A one-dimensional mixture of four Bose gases with contact repulsion

Spinless particles fill an infinite line, with ħ = 1, total density 1 and pair potentials λc δ(x − x′). We bound the ground-state energy per particle, E, at λ = 0.05, 0.2, 1 and 10.

Species | Density | Mass | c with A | c with B | c with C | c with D
A (boson) | 0.2 | 1 | 6 | 2 | 5 | 0
B (boson) | 0.6 | 0.5 | 2 | 4 | 2 | 2
C (boson) | 0.1 | 2 | 5 | 2 | 5 | 4
D (boson) | 0.1 | 5 | 0 | 2 | 4 | 4

Bounds on E and e(γ) are rounded outwards (lower ones down, upper ones up). Gaps come from the printed numbers.

A Lieb–Liniger gas of density n, inverse mass μ and coupling g has the energy density μn³e(γ)/2, with γ = g/(μn). Here e rises from γ at weak coupling to π²/3, and is enclosed from its integral equation, at the unrounded γ. The lowest state of any symmetry is bosonic, so this is a lower bound for any set of species that share μ and g. Split H into such pieces, where the μ's of those that hold a species add to at most its 1/mass, and the g's of those that hold a pair to at most its λc. The pieces' energies add to a lower bound.

λ | Piece | n | μ | g | γ | e(γ) ≥ | Energy
0.05 | ABC | 0.9 | 0.13 | 0.027 | 0.231 | 0.1871 | 0.00887
0.05 | BCD | 0.8 | 0.2 | 0.0726 | 0.454 | 0.3372 | 0.01726
0.05 | AB | 0.8 | 0.62 | 0.0726 | 0.146 | 0.1239 | 0.01967
0.05 | AC | 0.3 | 0.17 | 0.15 | 2.94 | 1.336 | 0.00307
0.05 | A | 0.2 | 0.08 | 0.0504 | 3.15 | 1.390 | 0.00044
0.05 | B | 0.6 | 1.05 | 0.0278 | 0.0441 | 0.04031 | 0.00457
So E ≥ 0.0538. Unused coupling: AB 0.0004, AC 0.073, BC 0.0004, BD 0.0274, CC 0.0004, CD 0.1274, DD 0.1274.
0.2 | ABC | 0.9 | 0.27 | 0.19 | 0.782 | 0.5274 | 0.0519
0.2 | BCD | 0.8 | 0.2 | 0.21 | 1.31 | 0.7833 | 0.0401
0.2 | AB | 0.8 | 0.6 | 0.21 | 0.438 | 0.3269 | 0.0502
0.2 | AC | 0.3 | 0.03 | 0.35 | 38.9 | 2.976 | 0.0012
0.2 | A | 0.2 | 0.1 | 0.45 | 22.5 | 2.778 | 0.0011
0.2 | B | 0.6 | 0.93 | 0.19 | 0.341 | 0.2636 | 0.0265
So E ≥ 0.171. Unused coupling: AC 0.46, BD 0.19, CC 0.25, CD 0.59, DD 0.59.
1 | ABC | 0.9 | 0.3 | 0.78 | 2.89 | 1.322 | 0.1446
1 | BCD | 0.8 | 0.2 | 0.79 | 4.94 | 1.758 | 0.0900
1 | AB | 0.8 | 0.7 | 1.22 | 2.18 | 1.110 | 0.1989
1 | B | 0.6 | 0.8 | 1.21 | 2.52 | 1.217 | 0.1051
So E ≥ 0.538. Unused coupling: AA 4, AC 4.22, BC 0.43, BD 1.21, CC 3.43, CD 3.21, DD 3.21.
10 | ABC | 0.9 | 0.5 | 11 | 24.4 | 2.814 | 0.5129
10 | AB | 0.8 | 0.5 | 8.94 | 22.4 | 2.775 | 0.3552
10 | BD | 0.7 | 0.2 | 5.1 | 36.4 | 2.957 | 0.1014
10 | B | 0.6 | 0.8 | 14.96 | 31.2 | 2.906 | 0.2511
So E ≥ 1.220. Unused coupling: AA 40.06, AB 0.06, AC 39, BC 9, BD 14.9, CC 39, CD 40, DD 34.9.

From above, a group of species shares one Lieb–Liniger wavefunction, with μ averaged over its particles and g over its pairs. Groups that overlap are independent, and add the mean field λc n n′ for each two of their species. Separate domains divide the line; n is then the density inside one, and its energy is weighted by its share.

λ | Group | Domain (share) | n | μ | g | γ | e(γ) ≤ | Energy
0.05 | AC | 1 (1) | 0.3 | 5/6 | 49/180 | 1.09 | 0.6820 | 0.00767
0.05 | B | 1 (1) | 0.6 | 2 | 0.2 | 0.167 | 0.1396 | 0.03015
0.05 | D | 1 (1) | 0.1 | 0.2 | 0.2 | 10.0 | 2.311 | 0.00023
Mean field adds 0.02600, so E ≤ 0.0641.
0.2 | AC | 1 (1) | 0.3 | 5/6 | 49/45 | 4.36 | 1.655 | 0.0186
0.2 | BD | 1 (1) | 0.7 | 61/35 | 172/245 | 0.575 | 0.4115 | 0.1230
Mean field adds 0.0800, so E ≤ 0.222.
1 | A | 1 (0.24) | 5/6 | 1 | 6 | 7.20 | 2.0647 | 0.1434
1 | D | 1 (0.24) | 5/12 | 0.2 | 4 | 48.0 | 3.0325 | 0.0053
1 | BC | 2 (0.76) | 35/38 | 25/14 | 173/49 | 2.15 | 1.1002 | 0.5833
So E ≤ 0.732.
10 | A | 1 (0.2) | 1 | 1 | 60 | 60.0 | 3.0814 | 0.3081
10 | D | 1 (0.2) | 0.5 | 0.2 | 40 | 400 | 3.2573 | 0.0081
10 | B | 2 (0.72) | 5/6 | 2 | 40 | 24.0 | 2.8066 | 1.1694
10 | C | 3 (0.08) | 1.25 | 0.5 | 50 | 80.0 | 3.1316 | 0.1223
So E ≤ 1.608.

Method | λ = 0.05 | λ = 0.2 | λ = 1 | λ = 10
E ≥, pieces of one species (0.04 s per λ) | 0.0342 | 0.108 | 0.322 | 0.646
E ≥, pieces of up to two species (0.1 s) | 0.0502 | 0.160 | 0.516 | 1.163
E ≥, pieces of up to three species (0.1 s) | 0.0538 | 0.171 | 0.538 | 1.220
E ≥, pieces of up to four species (0.1 s) | 0.0538 | 0.171 | 0.538 | 1.220
E ≤, all independent | 0.0653 | 0.233 | 0.943 | 6.847
E ≤, one group | 0.0656 | 0.228 | 0.785 | 2.011
E ≤, all apart | 0.0909 | 0.295 | 0.889 | 1.887
E ≤, best grouping | 0.0641 | 0.222 | 0.732 | 1.608
best gap/upper bound | 16% | 23% | 27% | 24%